Exactly solvable pieces for the mixed-spin (2, 1/2) Heisenberg model on the bond-decorated hyperoctagon lattice

Spins 2 (A sites) and 1/2 (B sites) sit on the infinite hyperoctagon lattice with an extra site on every bond. Its 3D cell has ten sites (A1 to A4, B1 to B6), and B5(0,1,0) is B5 shifted by (0,1,0) cells. Each cell's twelve bonds are equivalent, with J = 1: A1–B1, A1–B5(0,1,0), A1–B6, A2–B1, A2–B2, A2–B3, A3–B2, A3–B4, A3–B5, A4–B3, A4–B4(−1,0,0), A4–B6(0,0,1).
H = Σ J Sᵢ·Sⱼ counts each bond once, with ħ = 1. Bound the ground-state energy per site, e.

Decimal bounds are rounded outwards (lower ones down, upper ones up). Gaps and percentages come from the printed numbers.

Let c be the mean of ⟨S·S⟩ over the bonds. There are 6/5 bonds per site, so e = (6/5)c. An operator inequality on a small piece, averaged over its symmetry copies, constrains c in any state. Minimizing e under such constraints gives a lower bound. A piece's sites are numbered as listed, and a sum of spins shares its letter with its quantum number.

Single bonds allow −3/2 ≤ c ≤ 1 for spins 1/2 and 2, so e ≥ −9/5, with the optimum c = −3/2.

Stars.
(a) On the two-arm star {B1, A1, A2}, K = S₂+S₃ and T = S₁+K give S₁·K = (1/2)T(T+1) − (1/2)K(K+1) − 3/8, with minimum −5/2 at (K, T) = (4, 7/2) (next −2 at (3, 5/2), then −3/2 at (2, 3/2)). Its two bonds give 2c ≥ −5/2, which the last optimum's −3 violates.
By (a), e = (3/5)(2c) ≥ −3/2, now at c = −5/4.

Trial states give upper bounds.
Put B1, B2, B3, B4, B5 and B6 down and A1, A2, A3 and A4 up in every cell. Then 12 of 12 bonds are antiparallel, so c = −1 and e ≤ −6/5 = −1.2.
On each antiparallel bond, with i up and j down, now apply exp(−2iθ SˣᵢSʸⱼ), and write s = sin θ, u = cos θ. These gates commute, and a partner of spin S shortens a site's mean spin by u^(2S). Summing 2S over a site's partners gives m = 3 (A1, A2, A3, A4) and 8 (B1, B2, B3, B4, B5, B6). With g = uᵐ⁻¹, a gated bond's ⟨S·S⟩ is multiplied by gᵢgⱼ + s(gᵢ + gⱼ):
  c = −u⁹ − su² − su⁷
At s = 0.19, c ≈ −1.1977 and e ≤ −1.4372.

Each row keeps the pieces above it, except in the last column. Gaps run from the exact fractions above to the −1.4372 of the gated state, relative to its magnitude.
pieces added | inequalities kept for these pieces (the strongest for each left side) | e ≥ | gap | e ≥ from these and single bonds
single bonds | 2 | −1.8000 | 25% | −1.8000
stars | 1 | −1.5000 | 4.4% | −1.5000

So −1.5000 ≤ e ≤ −1.4372.